The Neumann gap of a polyomino of 26 squares

A · · · B ·
C D E F G H
· I J K L M
N O P Q R S
T U V W X ·
Y Z · · · ·

With ∂ψ/∂n = 0 on the boundary of these 26 unit squares, the continuum −∇² has λ₁ = 0. Bound λ₂. Does the Payne–Weinberger bound for convex regions survive?

Bounds are rounded outwards (lower ones down, upper ones up). Widths come from the printed bounds.

Let m be the mean of ψ on a square. Over adjacent pairs, Σ(m − m′)² ≤ ∫|∇ψ|², and the variance within the squares is at most ∫|∇ψ|²/π². Adding the variances between and within them gives 1/λ₂ ≤ 1/a + 1/π², where a is the gap of the squares' graph Laplacian.

Dropping DI, FK, GL, HM, OP, PQ, QR, RS, TU, UV, VW, WX and YZ leaves a tree. Join every pair of squares by its path. By Cauchy–Schwarz, 26/a is at most the largest total length of the paths through one link.

link | smaller side | sizes | each side's summed distances to it | total length
EJ | ABCDEFGH | 8, 18 | 15, 47 | 8×18 + 18×15 + 8×47 = 790
JK | KLMQRSWX | 8, 18 | 14, 48 | 8×18 + 18×14 + 8×48 = 780
IJ | INOTUYZ | 7, 19 | 15, 48 | 7×19 + 19×15 + 7×48 = 754
IO | NOTUYZ | 6, 20 | 9, 67 | 6×20 + 20×9 + 6×67 = 702
KL | LMRSX | 5, 21 | 6, 69 | 5×21 + 21×6 + 5×69 = 576
EF | BFGH | 4, 22 | 5, 71 | 4×22 + 22×5 + 4×71 = 482
NO | NTY | 3, 23 | 3, 90 | 3×23 + 23×3 + 3×90 = 408
FG | BGH | 3, 23 | 2, 93 | 3×23 + 23×2 + 3×93 = 394
DE | ACD | 3, 23 | 3, 74 | 3×23 + 23×3 + 3×74 = 360
NT | TY | 2, 24 | 1, 113 | 2×24 + 24×1 + 2×113 = 298
CD | AC | 2, 24 | 1, 97 | 2×24 + 24×1 + 2×97 = 266
LM | MS | 2, 24 | 1, 93 | 2×24 + 24×1 + 2×93 = 258
LR | RX | 2, 24 | 1, 93 | 2×24 + 24×1 + 2×93 = 258
OU | UZ | 2, 24 | 1, 93 | 2×24 + 24×1 + 2×93 = 258
KQ | QW | 2, 24 | 1, 77 | 2×24 + 24×1 + 2×77 = 226
JP | PV | 2, 24 | 1, 67 | 2×24 + 24×1 + 2×67 = 206
TY | Y | 1, 25 | 0, 137 | 25 + 137 = 162
AC | A | 1, 25 | 0, 121 | 25 + 121 = 146
BG | B | 1, 25 | 0, 117 | 25 + 117 = 142
GH | H | 1, 25 | 0, 117 | 25 + 117 = 142
MS | S | 1, 25 | 0, 117 | 25 + 117 = 142
RX | X | 1, 25 | 0, 117 | 25 + 117 = 142
UZ | Z | 1, 25 | 0, 117 | 25 + 117 = 142
QW | W | 1, 25 | 0, 101 | 25 + 101 = 126
PV | V | 1, 25 | 0, 91 | 25 + 91 = 116

So a ≥ 13/395 and λ₂ ≥ 0.0328. The full Laplacian has the diagonal (1, 1, 2, 3, 3, 3, 4, 2, 3, 4, 4, 4, 3, 2, 4, 4, 4, 4, 2, 3, 4, 3, 3, 2, 2, 2). With 0.209 taken off it, the pivots are 0.791, 0.791, 0.527, 0.893, 1.67, 2.19, 2.07, 1.31, 0.653, −2.60, 5.39, 3.21, 1.58, 1.79, 3.65, 3.83, 3.40, 3.00, 0.544, 2.13, 2.78, 2.10, 1.95, 0.395, 1.17, 0.0018. Only J's is negative, so a > 0.209 and λ₂ ≥ 0.204. From above, try a bilinear ψ with these corner values:

 11  11   ·   · −21 −20   ·
 11   9   2  −6 −16 −20 −21
 10   8   4  −5 −13 −18 −20
 18  12   6  −2 −10 −16 −18
 19  17  10   1  −7 −13 −17
 22  20  15   2  −6  −9   ·
 23  22  21   ·   ·   ·   ·

Summed from A to Z, ∫|∇ψ|² = (16 + 76 + 30 + 192 + 448 + 514 + 160 + 28 + 208 + 472 + 438 + 220 + 48 + 166 + 376 + 508 + 438 + 270 + 82 + 78 + 316 + 796 + 390 + 168 + 28 + 166)/6 = 3316/3, ∫ψ² = (3976 + 13372 + 3264 + 1284 + 280 + 3856 + 10180 + 14056 + 2128 + 256 + 2244 + 7420 + 11688 + 9880 + 4744 + 760 + 948 + 4896 + 9256 + 13728 + 8806 + 2158 + 420 + 2838 + 17044 + 13768)/36 = 81625/18 and ∫ψ = −5/4. Without its mean, ψ gives λ₂ ≤ 0.244. On triangles of diameter h, Crouzeix–Raviart elements with Liu's correction, and conforming linear ones, give these lower and upper bounds:

h | edges | lower | upper | width/upper | time
1 | 170 | 0.218 | 0.243 | 10% | 10 ms
1/2 | 652 | 0.2251 | 0.2344 | 4.0% | 20 ms
1/4 | 2552 | 0.2278 | 0.2313 | 1.5% | 40 ms
1/8 | 10096 | 0.2288 | 0.2302 | 0.61% | 0.4 s (also bounding λ₃ to λ₆)

The farthest corners are 5 apart across and 6 in height. For a convex region, Payne and Weinberger would give λ₂ ≥ π²/61 ≥ 0.161. Here it happens to hold, since λ₂ ≥ 0.2288.